Conditions for an energy difference from 2-RDM bounds: 8 electrons in 6 orbitals of the molecule CN=S with its C–N bond stretched to 2.00 Å

The molecule CH₃NS (SMILES CN=S), with its C–N bond stretched from 1.42 to 2.00 Å. Bond lengths in Å: N–S 1.55. We keep 8 electrons in 6 localized RHF/6-31G* orbitals, and freeze the other 24. Filled in the mean field: 1 = σ(C–N), 2 = s(S), 3 = sp(N), 4 = π(N–S). Empty: 5 = π*(N–S), 6 = σ*(C–N).

H = Σ h_pq E_pq + ½ Σ (pq|rs)(E_pq E_rs − δ_qr E_ps), where E_pq = a_p†a_q + b_p†b_q, and a and b annihilate up and down electrons. Our bounds are for this finite model, defined by these rounded integrals, with h_pq = h_qp, (pq|rs) = (qp|rs) = (rs|pq) and all others zero. Repulsion integrals under 4 were replaced by their mean field. All energies are in millihartree.
h11 = −3172, h22 = −2939, h33 = −3660, h44 = −3091, h55 = −3052, h66 = −2541, h12 = 48, h13 = −159, h16 = 638, h23 = 41, h26 = −2, h36 = 14, h45 = −436
(11|11) = 564, (11|22) = 223, (11|33) = 481, (11|44) = 357, (11|55) = 399, (11|66) = 514, (22|22) = 559, (22|33) = 236, (22|44) = 367, (22|55) = 362, (22|66) = 210, (33|33) = 785, (33|44) = 420, (33|55) = 500, (33|66) = 434, (44|44) = 438, (44|55) = 444, (44|66) = 318, (55|55) = 488, (55|66) = 357, (66|66) = 533
(13|13) = 39, (14|14) = 13, (15|15) = 18, (16|16) = 164, (24|24) = 44, (25|25) = 50, (26|26) = 5, (34|34) = 34, (35|35) = 62, (36|36) = 36, (45|45) = 142, (46|46) = 7, (56|56) = 13
(11|12) = −6, (11|13) = 42, (11|16) = −67, (11|23) = −5, (11|26) = 10, (11|36) = −36, (11|45) = 124, (22|13) = −9, (22|16) = −42, (22|26) = −13, (22|36) = 11, (22|45) = −103, (33|12) = −5, (33|16) = −168, (33|23) = −5, (33|36) = 11, (33|45) = 185, (44|12) = −7, (44|16) = −98, (44|23) = −8, (44|36) = 7, (44|45) = 35, (55|12) = −7, (55|13) = 8, (55|16) = −126, (55|23) = −7, (55|45) = 80, (66|13) = 26, (66|23) = −4, (66|26) = 10, (66|36) = −30, (66|45) = 104
(12|16) = 6, (13|16) = −10, (13|36) = −36, (13|45) = 12, (14|15) = 14, (14|34) = 7, (14|35) = 10, (14|46) = −8, (14|56) = −11, (15|25) = −4, (15|34) = 10, (15|35) = 15, (15|46) = −10, (15|56) = −14, (16|45) = −60, (24|25) = −46, (24|35) = 5, (25|34) = −4, (25|35) = −9, (26|45) = 6, (34|35) = 44, (34|56) = −6, (35|46) = −6, (35|56) = −10, (36|45) = −7, (46|56) = 8

Let Δ be the energy of the lowest triplet with 8 electrons less that of the lowest singlet with 8, which is a spin gap within these orbitals. The difference of two lower bounds only estimates Δ. A rigorous window takes each lower bound against the other state's upper bound, so its width is the sum of the two gaps. Which conditions narrow it? The variational 2-RDM (two-electron reduced density matrix) lower bound, or bootstrap, is a semidefinite program. Its unknowns are the one- and two-body moments (expectation values), and it minimizes ⟨H⟩ under conditions that the true state meets. The moments that it finds, the minimizer, need not be those of any state. They can be taken real, and averaged over spin rotations and the changes of orbitals' signs that leave H unchanged. For an open shell, averaging over rotations makes the program smaller but the bound weaker. We start with the sum rules ⟨N⟩ = 8, ⟨E_pq N⟩ = 8⟨E_pq⟩ and ⟨S²⟩ = 0 for the singlet, or ⟨N⟩ = 8, ⟨E_pq N⟩ = 8⟨E_pq⟩ and ⟨S²⟩ = 2 for the triplet, and with ⟨O†O⟩ ≥ 0 for every O that removes two electrons (the P condition), adds two (Q) or moves one (G). At each step we try further conditions, going on to larger ones, up to a limit, if none gains much. We shortlist them by their results, and from that list keep for both states the cheapest that narrows the window at least nine tenths as much as the best. Where a cost differs between the states we give the larger.

For orbital 1, say, α1 = a1†a1, β1 = b1†b1, α1′ = 1 − α1, n1 = E11, m1 = 2 − n1, q1 = n1 − 1, S1 is its spin, and z1, s1 and d1 project on zero, single and double occupation. Numbers are computed in floating point unless they are called proved. Proved bounds are rounded outwards. Unproved energies and gains can be off by 1 in their last digit, as we round them so that they add up. Working uses the printed numbers, an expectation value given without working uses the unrounded moments, and a 0 may be a small number rounded.

The upper bounds come from trial states. Their main configurations are given as the number of electrons in each orbital, with their weights rounded down.
With 8 electrons, the lowest singlet eigenvector is at −15383.619, with 222200 89.2%, 222020 5.2%, 022202 3.2%, 122111 0.77%, 022022 0.26%, 222110 0.23%.
With 8 electrons, the lowest triplet eigenvector is at −15245.475, with 222110 92.5%, 022112 3.8%, 122201 1.6%, 122111 1.3%, 122021 0.18%, 121112 0.17%.
They put Δ at 138.144.

Step 1. P, Q and G leave gaps of 4.056 and 43.847. So the difference of the two lower bounds has an error of −39.791, and the window on Δ has width 47.903.

We look at the singlet. We show a few of the moments, rounded, in units of 10⁻⁴. We mostly pick ones that differ a lot from the trial state's, or that a test below depends on.
moment | meaning | trial state | minimizer
d6 | σ*(C–N) doubly occupied | 384 | 416
m1n5 | holes in σ(C–N) times electrons in π*(N–S) | 212 | 412
m4n6 | holes in π(N–S) times electrons in σ*(C–N) | 206 | 355
n5n6 | electrons in π*(N–S) times electrons in σ*(C–N) | 212 | 456
E61² | a pair from σ(C–N) to σ*(C–N) | −3693 | −3795
E41E65 | electrons from σ(C–N) to π(N–S) and from π*(N–S) to σ*(C–N) | 641 | 890
E61E54 | electrons from σ(C–N) to σ*(C–N) and from π(N–S) to π*(N–S) | 1354 | 1653
Against the trial state, the minimizer changes the terms of H that move no electrons by +5.20. Among the others, it saves most on moving two electrons from σ(C–N) and π(N–S) to π*(N–S) and σ*(C–N) (−4.02), then a pair from σ(C–N) to σ*(C–N) (−1.67).
With K = n5 + n6 electrons excited, ⟨K(K − 1)⟩/⟨K⟩ would be 1 for double excitations alone. It is 1.10 in the trial state and 1.31 in the minimizer, whose excitations come in larger bunches.

To find the numbered tests, we scan thousands of simple inequalities at the minimizer, and pick a few that it breaks, favouring short ones with a large estimated gain.

Erdahl's T2 condition is ⟨O†O + OO†⟩ ≥ 0 for any sum O of products of a creator followed by two annihilators. The three-body terms cancel.
(1) This tests the amplitude for moving two electrons from σ(C–N) and π*(N–S) to π(N–S) and σ*(C–N) with the T2 operators u = b6†a1a6, v = b5†a4a6 and w = b6†a4a5, writing (u,v) for ⟨u†v + vu†⟩.
(u,u) = ⟨α1α6β6′ + α1′α6′β6⟩ = ⟨α6 − α1′α6 + α1′β6 − α6β6⟩ = 469 − 445 + 407 − 416 = 15
(v,v) = ⟨α4β5′α6 + α4′β5α6′⟩ = ⟨α6 + α4′β5 − α4′α6 − β5α6⟩ = 469 + 597 − 79 − 132 = 855
(w,w) = ⟨α4α5β6′ + α4′α5′β6⟩ = ⟨α5 − α4′α5 + α4′β6 − α5β6⟩ = 680 − 629 + 99 − 132 = 18
(u,v) = ⟨−a4†b6†b5a1⟩ = −184
(u,w) = ⟨a1†a6†a5a4⟩ = 0
(v,w) = ⟨−a6†b6†b5a5⟩ = −30
For O = 5u + v + w, (O,O) = 25(15) + 855 + 18 + 10(−184) + 10(0) + 2(−30) = −652, which is impossible. The trial state gives 177.

We look at the triplet. The unit is now 10⁻³.
moment | meaning | trial state | minimizer
s4 | π(N–S) singly occupied | 981 | 316
s5 | π*(N–S) singly occupied | 981 | 352
S1·S5 | spin correlation of σ(C–N) and π*(N–S) | 3 | 79
S5·S6 | spin correlation of π*(N–S) and σ*(C–N) | −8 | 89
E54² | a pair from π(N–S) to π*(N–S) | −11 | −325
Against the trial state, the minimizer changes the terms of H that move no electrons by +31.48. Among the others, it saves most on moving a pair from π(N–S) to π*(N–S) (−44.62), then an electron from σ(C–N) to sp(N) (−28.16).

(2) This tests the spins and occupations of σ(C–N), π*(N–S) and σ*(C–N) with the T2 operators u = a5†a1a6, v = b5†a1b6 and w = b5†b1a6.
(u,u) = ⟨α1α5′α6 + α1′α5α6′⟩ = ⟨α6 + α1′α5 − α1′α6 − α5α6⟩ = 195 + 55 − 86 − 129 = 35
(v,v) = ⟨α1β5′β6 + α1′β5β6′⟩ = ⟨β6 + α1′β5 − α1′β6 − β5β6⟩ = 195 + 108 − 120 − 129 = 54
(w,w) = ⟨β1β5′α6 + β1′β5α6′⟩ = ⟨α6 + β1′β5 − β1′α6 − β5α6⟩ = 195 + 55 − 120 − 70 = 60
(u,v) = ⟨a5†b6†b5a6⟩ = −59
(u,w) = ⟨a1†b5†b1a5⟩ = −53
(v,w) = ⟨−a1†b6†b1a6⟩ = 35
For O = 2u + v + w, (O,O) = 4(35) + 54 + 60 + 4(−59) + 4(−53) + 2(35) = −124, which is impossible. The trial state gives 74.

(3) The spin of π*(N–S) can couple to σ(C–N) only while that holds one electron, and S1·S5 is −¾ in a singlet and ¼ in a triplet. So S1·S5 ≤ ¼ s1.
⟨¼ s1 − S1·S5⟩ = ¼(244) − 79 = −18, which is impossible. The trial state gives 5.3. Mixing in 18/23.3 ≈ 77% of the trial state would repair it, so alone it can close at most that much of the gap.

T1 is like T2, but for products of three annihilators. Braces limit O to some orbitals. Three sets in braces give the orbitals for each of O's three factors. We can ask that a few orbitals have a positive reduced density matrix, with only the electron numbers and spins that the other orbitals can complete. Its higher moments are new unknowns, shared with any other condition on those orbitals.
A condition's cost is its number of Lagrange multipliers: one for an equation or inequality, and r(r + 1)/2 for each spin block with r rows, which makes 2034 for P, Q and G. Its gain is the rise in the bound when we add it and solve again.
To search for good orbitals for a type of condition, we estimate the gains of many choices for one state, solve with up to three of the most promising, and list the best for that state. Other candidates may just take the orbitals of a numbered test. In all we solve with 16 conditions, and list 10.
condition | cost | singlet's gain | triplet's gain | error | width
(3) alone | 1 | 0.023 | 1.487 | −38.327 | 46.393
(1) with any coefficients | 6 | 0.503 | 0.000 | −40.294 | 47.400
(2) with any coefficients | 6 | 0.005 | 1.541 | −38.255 | 46.357
density matrix of {5,6} | 15 | 0.000 | 32.678 | −7.113 | 15.225
(3) for every choice of orbitals | 30 | 0.041 | 3.189 | −36.643 | 44.673
T1 on {1,4,6} | 37 | 0.000 | 1.523 | −38.268 | 46.380
(2) for every choice of orbitals | 60 | 0.000 | 1.539 | −38.252 | 46.364
T2 on {4,5}†{1,6}{1,3,6} | 157 | 1.283 | 5.634 | −35.440 | 40.986
T2 on {5,6}†{1,4}{5,6} | 172 | 0.563 | 1.601 | −38.753 | 45.739
T2 on {4,5}†{1,3,6}{1,3,6} | 192 | 1.324 | 5.686 | −35.429 | 40.893
We keep the density matrix of {5,6}, and the gaps become 4.056 and 11.169.

Step 2. The triplet has the larger gap. The unit is now 10⁻⁴.
moment | meaning | trial state | minimizer
q4 | excess electrons in π(N–S) | 155 | 3238
s4 | π(N–S) singly occupied | 9808 | 6506
m1n6 | holes in σ(C–N) times electrons in σ*(C–N) | 1901 | 2582
m3n6 | holes in sp(N) times electrons in σ*(C–N) | 77 | 335
E31 | an electron from σ(C–N) to sp(N) | 185 | 1660

The negative eigenvalues of the whole T1 matrix, over spin orbitals, add up to −2012 in those units, with most weight on products of the orbitals 146 (20%), 156 (20%), 455 (16%) and 116 (11%). Those of T2 add up to −3874, led by 5†16 (15%), 6†46 (12%), 6†56 (11%) and 1†15 (7%).

(4) X = m1 + m3 − n6, or 4 less the electrons in σ(C–N), sp(N) and σ*(C–N), takes integer values, so X² ≥ X.
⟨X⟩ = ⟨m1 + m3 − n6⟩ = 3039 + 1335 − 1557 = 2817
⟨X²⟩ = ⟨m1 + m3 + n6 + 2 z1 + 2 z3 + 2 d6 + 2 m1m3 − 2 m1n6 − 2 m3n6⟩ = 3039 + 1335 + 1557 + 2(463) + 2(46) + 2(530) + 2(39) − 2(2582) − 2(335) = 2253
⟨½X(X − 1)⟩ = ½(2253) − ½(2817) = −282, which is impossible. The trial state gives 0.9.

(5) X = α1′ + β1′ + α3′ − β6 takes integer values, so X(X − 1) ≥ 0.
⟨½X(X − 1)⟩ = ⟨β6 + α1′β1′ + α1′α3′ + β1′α3′ − α1′β6 − β1′β6 − α3′β6⟩ = 778 + 463 + 4 + 15 − 632 − 659 − 92 = −123, which is impossible. The trial state gives 3.7.

We solve with 8 conditions, and list 6.
condition | cost | singlet's gain | triplet's gain | error | width
(4) alone | 1 | 0.000 | 0.520 | −6.593 | 14.705
(5) alone | 1 | 0.000 | 0.349 | −6.764 | 14.876
(4) for every choice of orbitals | 20 | 0.000 | 0.520 | −6.593 | 14.705
T1 on {3,4,5} | 37 | 0.000 | 0.918 | −6.195 | 14.307
T2 on {4,5}†{1,6}{1,3,6} | 157 | 1.283 | 2.146 | −6.250 | 11.796
T1 on {4,5}{1,4,6}{1,5,6} | 181 | 0.547 | 2.690 | −4.970 | 11.988
We keep T2 on {4,5}†{1,6}{1,3,6}, and the gaps become 2.773 and 9.023.

Step 3. The triplet has the larger gap.
moment | meaning | trial state | minimizer
q4 | excess electrons in π(N–S) | 155 | 3410
s4 | π(N–S) singly occupied | 9808 | 6220
q4q5 | excess electrons in π(N–S) times excess electrons in π*(N–S) | −186 | −1417
E31 | an electron from σ(C–N) to sp(N) | 185 | 1715
E54n5 | an electron from π(N–S) to π*(N–S), times electrons in π*(N–S) | −8 | 585

(6) X = α2′ + α4 + β4 + α5 + β5 − β2′ − 2 takes integer values, so X(X − 1) ≥ 0.
⟨½X(X − 1)⟩ = ⟨3 − 2 α2′ + 3 β2′ − 2 α4 − 2 β4 − 2 α5 − 2 β5 − α2′β2′ + α2′α4 − β2′α4 + α2′β4 − β2′β4 + α2′α5 − β2′α5 + α2′β5 − β2′β5 + α4β4 + α4α5 + β4α5 + α4β5 + β4β5 + α5β5⟩ = 30000 − 2(8) + 3(8) − 2(6705) − 2(6705) − 2(4554) − 2(4554) − 3 + 7 − 7 + 7 − 7 + 7 − 7 + 7 − 7 + 3595 + 3273 + 2277 + 2277 + 3273 + 271 = −65, which is impossible. The trial state gives 4.2.

(7) This tests the amplitude for moving an electron from π(N–S) to π*(N–S) with the T1 operators u = a4a5b5 and v = a4b4a5.
(u,u) = ⟨α4α5β5 + α4′α5′β5′⟩ = ⟨1 − α4 − α5 − β5 + α4α5 + α4β5 + α5β5⟩ = 9
(v,v) = ⟨α4β4α5 + α4′β4′α5′⟩ = ⟨1 − α4 − β4 − α5 + α4β4 + α4α5 + β4α5⟩ = 1181
(u,v) = ⟨b5†b4 − b5†b4α4 − b5†b4α5⟩ = −336
For O = 4u + v, (O,O) = 16(9) + 1181 + 8(−336) = −1363, which is impossible. The trial state gives 47.

T2′ extends T2 by letting each of its two squares add its own single annihilators, on any of the same orbitals, to O.
We solve with 30 conditions, and list 10. From a long list like this one we also drop some at random, but never the best of all for that state.
condition | cost | singlet's gain | triplet's gain | error | width
T1 on {4,5} | 3 | 0.000 | 0.506 | −5.744 | 11.290
(6) for every choice of orbitals | 60 | 0.000 | 0.097 | −6.153 | 11.699
density matrix of {1,3,6} | 91 | 0.613 | 1.939 | −4.924 | 9.244
density matrix of {2,4,5} | 91 | 0.000 | 0.671 | −5.579 | 11.125
T1 on {4}{3,4,5}{1,3,5,6} | 151 | 0.002 | 0.802 | −5.450 | 10.992
density matrices of {1,2,3}, {1,2,4} and {1,3,6} | 273 | 0.657 | 1.972 | −4.935 | 9.167
density matrices of {1,2,3}, {1,2,4}, {1,2,5} and {1,3,6} | 364 | 0.682 | 2.220 | −4.712 | 8.894
T2′ on {1,3,6}†{1,6}{1,3,6} | 510 | 0.473 | 0.179 | −6.544 | 11.144
T2′ on {1,3,6} | 606 | 0.480 | 0.304 | −6.426 | 11.012
T1 on {1,3,4,5,6} | 875 | 0.656 | 2.526 | −4.380 | 8.614
We keep the density matrices of {1,2,3}, {1,2,4}, {1,2,5} and {1,3,6}, and the gaps become 2.091 and 6.803.

Step 4. The triplet has the larger gap.
moment | meaning | trial state | minimizer
q4 | excess electrons in π(N–S) | 155 | 2055
s4 | π(N–S) singly occupied | 9808 | 7715
q4q5 | excess electrons in π(N–S) times excess electrons in π*(N–S) | −186 | −763
S4·S6 | spin correlation of π(N–S) and σ*(C–N) | −49 | 166
E31 | an electron from σ(C–N) to sp(N) | 185 | 1059

(8) This tests the amplitude for moving an electron from π(N–S) to π*(N–S) with the T1 operators u = a4a5b5 and v = a4b4a5.
(u,u) = ⟨α4α5β5 + α4′α5′β5′⟩ = ⟨1 − α4 − α5 − β5 + α4α5 + α4β5 + α5β5⟩ = 34
(v,v) = ⟨α4β4α5 + α4′β4′α5′⟩ = ⟨1 − α4 − β4 − α5 + α4β4 + α4α5 + β4α5⟩ = 761
(u,v) = ⟨b5†b4 − b5†b4α4 − b5†b4α5⟩ = −222
For O = 3u + v, (O,O) = 9(34) + 761 + 6(−222) = −265, which is impossible. The trial state gives 27.9.

(9) The spin of π(N–S) can couple to σ*(C–N) only while that holds one electron. So S4·S6 ≤ ¼ s6.
⟨¼ s6 − S4·S6⟩ = ¼(565) − 166 = −24.75, which is impossible. The trial state gives 131.

We solve with 13 conditions, and list 8.
condition | cost | singlet's gain | triplet's gain | error | width
(8) with any coefficients | 3 | 0.000 | 0.205 | −4.507 | 8.689
T1 on {4,5} | 3 | 0.000 | 0.205 | −4.507 | 8.689
density matrix of {4,6} | 15 | 0.049 | 0.028 | −4.733 | 8.817
T2′ on {1,2} | 81 | 0.000 | 0.000 | −4.712 | 8.894
T1 on {4,5}{1,3,6}{1,3,6} | 192 | 0.030 | 1.575 | −3.167 | 7.289
density matrices of {1,4,6}, {1,5,6} and {4,5,6} | 273 | 0.362 | 4.263 | −0.811 | 4.269
T2 on {1,2,4,6}†{4,5}{1,5,6} | 1200 | 0.629 | 0.517 | −4.824 | 7.748
T2 on {1,5,6}†{4,5}{1,3,5,6} | 1266 | 0.542 | 0.590 | −4.664 | 7.762
We keep the density matrices of {1,4,6}, {1,5,6} and {4,5,6}, and the gaps become 1.729 and 2.540.

For comparison, P, Q and G would leave 1.843 and 34.434 with all of T1 at a cost of 2695, or 0.205 and 32.311 with all of T2′ at a cost of 30201.

For the member of the multiplet with Sz = S, which S₊ annihilates, instead of the average over rotations, P, Q and G alone would cost 5772 and leave an energy gap of 0.135 for the triplet.

For the conditions that we kept, the Lagrange multipliers write H as a constant plus terms with nonnegative expectation values (a sum-of-squares certificate, too long to print). Rounding them and the trial states, checking in exact arithmetic and rounding the result outwards proves −15385.348 ≤ E(singlet) ≤ −15383.618 and −15248.016 ≤ E(triplet) ≤ −15245.474.
So 135.602 ≤ Δ ≤ 139.874.